Zero-point isotope shift between ²⁴Mg¹⁹⁷Au and ²⁶Mg¹⁹⁷Au

The ²Σ⁺ state of ²⁴Mg¹⁹⁷Au, not rotating and with electron spin ignored, is modelled in cm⁻¹ on the whole line by

H = −1.33244 d²/dx² + V, V = 16790y² + 400y³ + 100y⁴ − 800y⁵, y = 1 − e⁻ˣ < 1.

Here x = 1.3(r − 2.451) for a bond length r in Å, and the reduced mass 21.3814 u gives the kinetic coefficient K = 1.33244. V was fitted to CCSD(T)/def2-TZVPP energies from 2.22 to 2.90 Å (rms error 1 cm⁻¹ about its unrounded minimum) and made to keep a single well outside that range; the rounded numbers define H.

For ²⁶Mg¹⁹⁷Au (reduced mass 22.9546 u) V is the same and K = 1.24112. With E(K) the lowest eigenvalue, bound Δ = E(1.33244) − E(1.24112), and the rms spread of r in ²⁴Mg¹⁹⁷Au. All claims are about this model, not about experiment.

Bounds, including derived ones and any figure marked "at least", are rounded outwards (lower ones down, upper ones up). Percentages of Δ come from the printed bounds, and ⟨V⟩ is the printed upper bound less the kinetic energy.

Sturm's theorem gives V ≥ 16490y², a Morse curve, so at each K used below

E(K) ≥ √(16490K) − K/4.

This is 147.89 for ²⁴Mg¹⁹⁷Au and 142.74 for ²⁶Mg¹⁹⁷Au. The state exp(−px − be⁻ˣ) has kinetic energy Kp/2. For ²⁴Mg¹⁹⁷Au, p = 111.82 and b = 112.3 give 74.496720 and ⟨V⟩ ≈ 74.755643, so E ≤ 149.252363, with energy variance 0.08238. For ²⁶Mg¹⁹⁷Au, p = 115.82 and b = 116.3 give 71.873259 and ⟨V⟩ ≈ 72.184482, so E ≤ 144.057741, with energy variance 0.06570. From V ≥ 16400y², the next levels are at least 440.4 and 425.2. Temple's inequality subtracts 0.08238/291.15 and 0.06570/281.14, leaving the lower bounds 149.252079 and 144.057507.

Subtracting gives 3.8 ≤ Δ ≤ 6.6 with the Morse bound. But H is linear in K, so E(K) is concave, and the slope Δ/0.09132 lies between those of chords reaching a distance h further out on either side, to fictitious masses. Errors in E are then multiplied by 0.09132/h, while curvature costs more as h grows. With h = 0.2, the Morse formula gives E(1.53244) ≥ 158.58 and E(1.04112) ≥ 130.76, so

(158.58 − 149.252363)/0.2 ≤ Δ/0.09132 ≤ (144.057741 − 130.76)/0.2, or 4.2 ≤ Δ ≤ 6.1.

The table repeats this with three grades of bound on E, each also calculated at the fictitious masses. The last multiplies the trial state by a sextic in y (6 ms per mass), which gives [149.2522616, 149.2522617] and [144.0576568, 144.0576569] for the two real ones.

Δ from | Morse | Temple | Temple, 7 functions
subtraction | [3.8, 6.6] | [5.19433, 5.19486] | [5.1946047, 5.1946049]
h = 0.6 | [4.3, 6.4] | [4.6, 6.2] | [4.6, 6.2]
h = 0.2 | [4.2, 6.1] | [4.92, 5.53] | [4.92, 5.53]
h = 0.05 | [2.5, 7.7] | [5.05, 5.35] | [5.05, 5.35]
h = 0.01 | [−8, 18] | [5.09, 5.31] | [5.09, 5.30]
h = 0.002 | [−58, 66] | [5.08, 5.31] | [5.10, 5.30]

With the Morse bound, chords at h = 0.2 narrow the width from 54% of Δ to 37%. With Temple's, subtraction (0.010% of Δ) beats the best chords (4.2%, at h = 0.01). With 7 functions, subtraction (3.9×10⁻⁶% of Δ) beats the best chords (3.9%, at h = 0.002). The table's best ends give 5.1946047 ≤ Δ ≤ 5.1946049 cm⁻¹. The harmonic rule √16790·(√1.33244 − √1.24112) = 5.216479 is too high by at least 0.021; less the Morse term 0.09132/4 it is 5.193649, too low by at least 0.00095.

The slope dE/dK is ⟨−d²/dx²⟩. Chords to K = 1.33244 ± 0.001, with 11 functions, put it between 55.876 and 55.898, so Heisenberg's inequality gives Var x ≥ 1/(4·55.898). In the other direction, the sum rule Σₙ(Eₙ − E₀)|x₀ₙ|² = 1.33244 gives Var x ≤ 1.33244/(E₁ − E₀). From V ≥ 16490y², E₂ ≥ 732, and Lehmann's method with 10 functions proves E₁ − E₀ ≥ 296.59. Dividing by the scale 1.3 Å⁻¹, the rms spread of r in ²⁴Mg¹⁹⁷Au lies in [5.144, 5.156] pm. A grid solution has 5.150 pm, with 0.43% of the sum rule beyond n = 1 (both uncertified). The harmonic value 5.1338 pm is too low by at least 0.010 pm.

Gaps and ratios use the printed bounds unless stated. Intermediate decimals and uncertified values are each rounded from full precision.